Casimir bounds for Cr₁₁Ni₂ as an open chain of 13

Sites 1…5, 7, 9…13 are Cr³⁺ (s = 3/2); sites 6, 8 are Ni²⁺ (s = 1). H = Σ J Sᵢ·Sⱼ over 12 bonds (model values, cm⁻¹):
J = 20 on 5–6, 6–7, 7–8, 8–9
J = 16 on 1–2, 3–4, 10–11, 12–13
J = 6 on 2–3, 4–5, 9–10, 11–12
Bound E₀, the lowest of its 3.8×10⁷ energies, by splitting H into solvable pieces.

Bounds, including those in the coupled state's steps, are rounded outwards (lower ones down, upper ones up). Gaps, the slack and its shares come from the printed numbers.

If H is a sum of pieces, E₀ is at least the sum of their lowest eigenvalues. S(A) sums the spins on the sites A, so S(A)² = Σ s(s+1) + 2Σ Sᵢ·Sⱼ. Two such spins of sizes a and b, coupled to c (written a ⊗ b → c), have S(A)·S(B) = [c(c+1) − a(a+1) − b(b+1)]/2. Images are under (1 13)(2 12)(3 11)(4 10)(5 9)(6 8).

Minimizing each bond, E₀ ≥ −4×16×(3/2)×(3/2 + 1) − 4×6×(3/2)×(3/2 + 1) − 4×20×1×(3/2 + 1) = −530. That would need S₂·S(1,3) = −2×3.75 = −7.5, below its minimum −6.

A star is a site with some of its neighbours. A linear program shares the couplings among stars:
  6 S₂·S(1,3) ≥ −6×(3/2)×(3 + 1) = −36; likewise S₁₂·S(11,13)
  6 S₄·S(3,5) ≥ −6×(3/2)×(3 + 1) = −36; likewise S₁₀·S(9,11)
  20 S₆·S(5,7) ≥ −20×1×(3 + 1) = −80; likewise S₈·S(7,9)
  10 S₁·S₂ ≥ −10×(3/2)×(3/2 + 1) = −37.5; likewise S₁₂·S₁₃
  10 S₃·S₄ ≥ −10×(3/2)×(3/2 + 1) = −37.5; likewise S₁₀·S₁₁
Pairs in several pieces get their full J: 10 + 6 = 16 on 1–2, 3–4 (and pairs equivalent by symmetry). So E₀ ≥ −2×36 − 2×36 − 2×80 − 2×37.5 − 2×37.5 = −454.

Any state's mean energy bounds E₀ from above. A collinear state with 2, 4, 6, 8, 10, 12 down satisfies every bond and gives −4×36 − 4×30 − 4×13.5 = −318. In a coupled state Sᵢ acts as gᵢS(A) (projection theorem), with g = 1 at first. Joining A to B adds the energy K times the product S(A)·S(B), where K = Σ J gᵢgⱼ over the bonds between them:
  Align S(5,7) to 3: g = 1/2.
  S₃ with S₄, 3/2 ⊗ 3/2 → 0: product (0 − 3.75 − 3.75)/2 = −3.75, K = 16, energy −60.
  S₁ with S₂, 3/2 ⊗ 3/2 → 0: product (0 − 3.75 − 3.75)/2 = −3.75, K = 16, energy −60.
  S(5,7) with S₆, 3 ⊗ 1 → 2: product (6 − 12 − 2)/2 = −4, K = 2×20×(1/2) = 20, energy −80; g scales by (12 − 4)/6 = 4/3 and −1/3.
  S(5,6,7) with S₉, 2 ⊗ 3/2 → 7/2: product (15.75 − 6 − 3.75)/2 = 3, K = 0, energy 0; g scales by (6 + 3)/15.75 = 4/7 and 3/7.
  S(5,6,7,9) with S₈, 7/2 ⊗ 1 → 5/2: product (8.75 − 15.75 − 2)/2 = −4.5, K = 20×(8/21) + 20×(3/7) = 340/21, energy −510/7; g scales by (15.75 − 4.5)/8.75 = 9/7 and −2/7.
  S(5…9) with S₁₁, 5/2 ⊗ 3/2 → 4: product (20 − 8.75 − 3.75)/2 = 3.75, K = 0, energy 0; g scales by (8.75 + 3.75)/20 = 5/8 and 3/8.
  S(5…9,11) with S₁₀, 4 ⊗ 3/2 → 5/2: product (8.75 − 20 − 3.75)/2 = −7.5, K = 6×(135/392) + 16×(3/8) = 1581/196, energy < −60.497; g scales by (20 − 7.5)/8.75 = 10/7 and −3/7.
  S(5…11) with S₁₃, 5/2 ⊗ 3/2 → 4: product (20 − 8.75 − 3.75)/2 = 3.75, K = 0, energy 0; g scales by (8.75 + 3.75)/20 = 5/8 and 3/8.
  S(5…11,13) with S₁₂, 4 ⊗ 3/2 → 5/2: product (8.75 − 20 − 3.75)/2 = −7.5, K = 6×(75/224) + 16×(3/8) = 897/112, energy < −60.066.
So E₀ ≤ −2×60 − 80 − 510/7 − 60.497 − 60.066 < −393.42, with S = 5/2 carried by S(5…13).

method | certified E₀ | relative gap to −423.90
12 bonds | ≥ −530.00 | 25%
+ 11 stars | ≥ −454.00 | 7.1%
+ mixtures of S(A)², S(B)², S(A)·S(B) on pairs, ≤ 6 connected sites, stars or bicliques (0.2 s) | ≥ −454.00 | 7.1%
SDP, ⟨O†O⟩ ≥ 0 for O linear in the spins (42 moments, <0.1 s) | ≥ −549.09 | 30%
SDP, O quadratic (1611 moments, 2 s) | ≥ −426.59 | 0.63%
collinear | ≤ −318.00 | 25%
coupled | ≤ −393.42 | 7.2%
matrix-product state (80 multiplets kept, S = 5/2, 1 s) | ≤ −423.90 | 0

Uncertified ⟨Sᵢ·Sⱼ⟩, averaged over images, in the matrix-product state (coupled state in brackets): −3.54 (−3.28) on 1–2, −1.79 (−1.26) on 2–3, −3.34 (−3.28) on 3–4, −2.18 (−1.29) on 4–5, −2.00 (−1.96) on 5–6, −1.90 (−1.86) on 6–7. The last split's slack, −423.9 + 454 = 30.1, divides among its pieces by how far their means in that state (from unrounded correlations) exceed their minima:
piece | mean | minimum | share with images
10 S₃·S₄ | −33.4 | −37.5 | 27%
6 S₂·S(1,3) | −31.96 | −36 | 27%
6 S₄·S(3,5) | −33.1 | −36 | 19%
10 S₁·S₂ | −35.4 | −37.5 | 14%
20 S₆·S(5,7) | −78.07 | −80 | 13%